A hexagon in the magnetic field B = 2

The vertices are (0, 0), (1, 0), (6, 1), (6, 2), (1, 2) and (0, 1). Bound the lowest eigenvalue λ₁ of the continuum (−i∇ − A)², with curl A = B and hard walls.

Bounds, including that on |A|, are rounded outwards (lower ones down, upper ones up). Percentages come from the printed bounds.

The flux is 2×9/2π = 2.86 quanta. Take A = B(0.1x − 0.8y + 0.7, 0.2x − 0.1y − 0.4).

corner | A/B | squared
(0, 0) | (0.7, −0.4) | 0.65
(1, 0) | (0.8, −0.2) | 0.68
(6, 1) | (0.5, 0.7) | 0.74
(6, 2) | (−0.3, 0.6) | 0.45
(1, 2) | (−0.8, −0.4) | 0.8
(0, 1) | (−0.1, −0.5) | 0.26

So |A| ≤ 0.895B, and by the triangle inequality no √λₙ moves faster than 0.895 per unit of B. If the bound so carried for level n exceeds Ritz value n − 1, Lehmann–Goerisch restores tight lower bounds below n. Each step thus spends at least one level. At B = 0, where Lehmann–Goerisch starts the chain from Liu's bound on a higher level, 3.8261 ≤ λ₁ ≤ 3.8262. Each row carries one bound to the next field, checks it against the Ritz value below it, and encloses λ₁ there.

at the old B | new B | carried bound | Ritz | λ₁
λ₁₄ ≥ 27.08 | 0.12 | (√27.08 − 0.1074)² ≥ 25.97 | λ₁₃ ≤ 25.82 | 3.827 to 3.828
λ₁₃ ≥ 25.63 | 0.32 | (√25.63 − 0.179)² ≥ 23.84 | λ₁₂ ≤ 23.67 | 3.834 to 3.835
λ₁₂ ≥ 23.57 | 0.5 | (√23.57 − 0.1611)² ≥ 22.03 | λ₁₁ ≤ 21.94 | 3.846 to 3.847
λ₁₁ ≥ 21.79 | 0.66 | (√21.79 − 0.1432)² ≥ 20.47 | λ₁₀ ≤ 20.34 | 3.862 to 3.863
λ₁₀ ≥ 20.29 | 0.92 | (√20.29 − 0.2327)² ≥ 18.24 | λ₉ ≤ 18.05 | 3.895 to 3.897
λ₉ ≥ 18.01 | 1.04 | (√18.01 − 0.1074)² ≥ 17.10 | λ₈ ≤ 16.96 | 3.915 to 3.916
λ₈ ≥ 16.91 | 1.36 | (√16.91 − 0.2864)² ≥ 14.63 | λ₇ ≤ 14.53 | 3.978 to 3.979
λ₇ ≥ 14.49 | 1.48 | (√14.49 − 0.1074)² ≥ 13.68 | λ₆ ≤ 13.62 | 4.005 to 4.007
λ₆ ≥ 13.50 | 1.78 | (√13.50 − 0.2685)² ≥ 11.59 | λ₅ ≤ 11.45 | 4.085 to 4.086
λ₅ ≥ 11.42 | 2 | (√11.42 − 0.1969)² ≥ 10.12 | λ₄ ≤ 9.195 | 4.15262 to 4.15277

After 10 steps with 686 quintic functions (1.3 s), 4.15262 ≤ λ₁ ≤ 4.15277, a width of 0.046% of the magnetic shift, which is about 4.15277 − 3.8261 = 0.32667. Also 5.684 ≤ λ₂ ≤ 5.685 and 7.328 ≤ λ₃ ≤ 7.330. The Landau bound λ₁ ≥ B reaches 48% of λ₁, and the diamagnetic bound, which is the field-free 3.8261, reaches 92%. Uncertified, the field-free state has the position covariance C ≈ [0.534, 0.061; 0.061, 0.111], so its shift B² det C/tr C ≈ 0.345 in the best linear gauge is 1.06 times the true one.